Order of two Bloch levels at Γ in a rectangular lattice with plane group pg

A particle in the infinite continuum has H = −∇² + V, with

V = −0.4 C₁ + 0.4 C₂ − 0.2 C₃
C₁ = cos x
C₂ = sin x sin y
C₃ = sin 2y

The coordinates are the phases bᵢ·r of the cell's reciprocal basis, so ∇² = ∂x² + 1.5∂y², with energies in units of ħ²b₁²/2m. Reciprocal vectors G = (h, j) have integer entries, and |G|² = h² + 1.5j².

At Bloch vector k = (0, 0), sector A is even under (x, y) → (−x, y + π). Sector B is odd under (−x, y + π). Bound their lowest levels, E_A and E_B, and Δ = E_B − E_A.

Bounds are rounded outwards (lower ones down, upper ones up). Percentages, and bounds on Δ for this V, come from the printed numbers.

Term by term V ≥ −(0.4×1 + 0.4×1 + 0.2×1) = −1, and subdividing the cell proves V ≥ v = −0.706.

Sector A has symmetrized waves of kinetic energy 0, 1, 2.5, …, of which seven are needed.

function | kinetic energy t | mean square
f₁ = 1 | 0 | 1
f₂ = cos x | 1 | 1/2
f₃ = sin x sin y | 2.5 | 1/4
f₄ = cos 2x | 4 | 1/2
f₅ = sin 2x sin y | 5.5 | 1/4
f₆ = sin 2y | 6 | 1/2
f₇ = cos x sin 2y | 7 | 1/4

C₁f₁ = f₂
C₂f₁ = f₃
C₃f₁ = f₆
Vf₁ = −0.4 f₂ + 0.4 f₃ − 0.2 f₆
C₁f₂ = (1/2) f₁ + (1/2) f₄
C₂f₂ = (1/2) f₅
C₃f₂ = f₇
Vf₂ = −0.2 f₁ − 0.2 f₄ + 0.2 f₅ − 0.2 f₇

So f₁ has energy θ = 0, and squared couplings (after normalization) w₂ = 0.4²/2 = 0.08, w₃ = 0.4²/4 = 0.04 and w₆ = 0.2²/2 = 0.02. Orthogonal to f₁ and f₂, H ≥ t + v ≥ 2.5 − 0.706 = 1.794. So E = −0.099 is a lower bound if the Schur complement of H − E on f₁ and f₂ is nonnegative. Each other function lowers that by at most the product of its couplings over t + v − E, which leaves [[a, b], [b, c]], with
a = 0.099 − 0.04/1.893 − 0.02/5.393 ≥ 0.0741
c = 0.5495 − 0.02/3.393 − 0.01/4.893 − 0.01/6.393 ≥ 0.5399
b = −0.2
As a > 0 and ac ≥ b², E_A ≥ −0.099. From above, f₁ + u f₂ has energy (−0.4 u + 0.5 u²)/(1 + 0.5 u²), and u = 0.37 gives E_A ≤ −0.074.

Sector B starts at t = 1, 1.5, 1.5, …, of which nine are needed.

function | t | mean square
g₁ = sin x | 1 | 1/2
g₂ = cos y | 1.5 | 1/2
g₃ = sin y | 1.5 | 1/2
g₄ = cos x sin y | 2.5 | 1/4
g₅ = sin 2x | 4 | 1/2
g₆ = cos 2x sin y | 5.5 | 1/4
g₇ = sin x sin 2y | 7 | 1/4
g₈ = sin x cos 2y | 7 | 1/4
g₉ = cos 3y | 13.5 | 1/2

C₁g₁ = (1/2) g₅
C₂g₁ = (1/2) g₃ − (1/2) g₆
C₃g₁ = g₇
Vg₁ = 0.2 g₃ − 0.2 g₅ − 0.2 g₆ − 0.2 g₇
C₁g₃ = g₄
C₂g₃ = (1/2) g₁ − (1/2) g₈
C₃g₃ = (1/2) g₂ − (1/2) g₉
Vg₃ = 0.2 g₁ − 0.1 g₂ − 0.4 g₄ − 0.2 g₈ + 0.1 g₉

Here θ = 1, and w₃ = 0.2² = 0.04, w₅ = 0.2² = 0.04, w₆ = 0.2²/2 = 0.02 and w₇ = 0.2²/2 = 0.02. Keeping g₁ and g₃, with E = 0.771 below 1.5 − 0.706:
a = 0.229 − 0.04/2.523 − 0.02/4.023 − 0.02/5.523 ≥ 0.2045
c = 0.729 − 0.01/0.023 − 0.08/1.023 − 0.02/5.523 − 0.01/12.023 ≥ 0.2115
b = 0.2
As a > 0 and ac ≥ b², E_B ≥ 0.771. From above, g₁ + u g₃ has energy (1 + 0.4 u + 1.5 u²)/(1 + u²), and u = −0.35 gives E_B ≤ 0.930.

So far 0.845 ≤ Δ ≤ 1.029, which already puts A lower. Now let P project on a sector's n functions of least kinetic energy, listed above or not. Ritz's upper bound ignores the rest. Schur's lower bound keeps the couplings to them, but lowers V to −0.706 among them. Aronszajn's lowers W = V + 0.706 ≥ 0 to WP(PWP)⁻¹PW, and also bounds the second level, which Temple's inequality needs.

sector | n | Ritz (upper) | Schur | Aronszajn | Temple | (upper − best lower)/splitting | time
A | 1 | 0.00 | −0.19 | −0.16 | −0.27 | 16% | 3 ms
A | 4 | −0.0889 | −0.0937 | −0.0936 | −0.1104 | 0.47% | 3 ms
A | 9 | −0.09287 | −0.09318 | −0.09317 | −0.09460 | 0.030% | 3 ms
A | 20 | −0.09314576 | −0.09314618 | −0.09314617 | −0.09315310 | 4.1×10⁻⁵% | 4 ms
B | 1 | 1.00 | 0.66 | 0.70 | no bound | 30% | 4 ms
B | 3 | 0.928 | 0.892 | 0.896 | 0.704 | 3.2% | 3 ms
B | 8 | 0.9060 | 0.9015 | 0.9016 | 0.8521 | 0.44% | 4 ms
B | 19 | 0.9019965 | 0.9019942 | 0.9019942 | 0.9019141 | 0.00023% | 4 ms

Hence 0.99513996 ≤ Δ ≤ 0.99514267, and A is lower. Among all the levels at this k (uncertified), E_A is band 1 and E_B is band 2.

First-order perturbation theory gives Δ = 1. Second order gives 0 − 0.08/1 − 0.04/2.5 − 0.02/6 ≈ −0.0993 for A, which is provably too low, by about 0.62% of |Δ|. For B it gives 1 − 0.04/0.5 − 0.04/3 − 0.02/4.5 − 0.02/6 ≈ 0.8989, which is provably too low, by about 0.31% of |Δ|.

With λV in place of V, the two unrounded second-order sums predict Δ ≈ 1 − 0.001778 λ².

λ | predicted | certified Δ
−1 | 0.998 | [0.995, 0.996]
0.25 | 1.00 | [0.999, 1.000]
0.5 | 1.00 | [0.999, 1.000]
1 | 0.998 | [0.995, 0.996]
2 | 0.993 | [0.964, 0.965]
4 | 0.972 | [0.842, 0.843]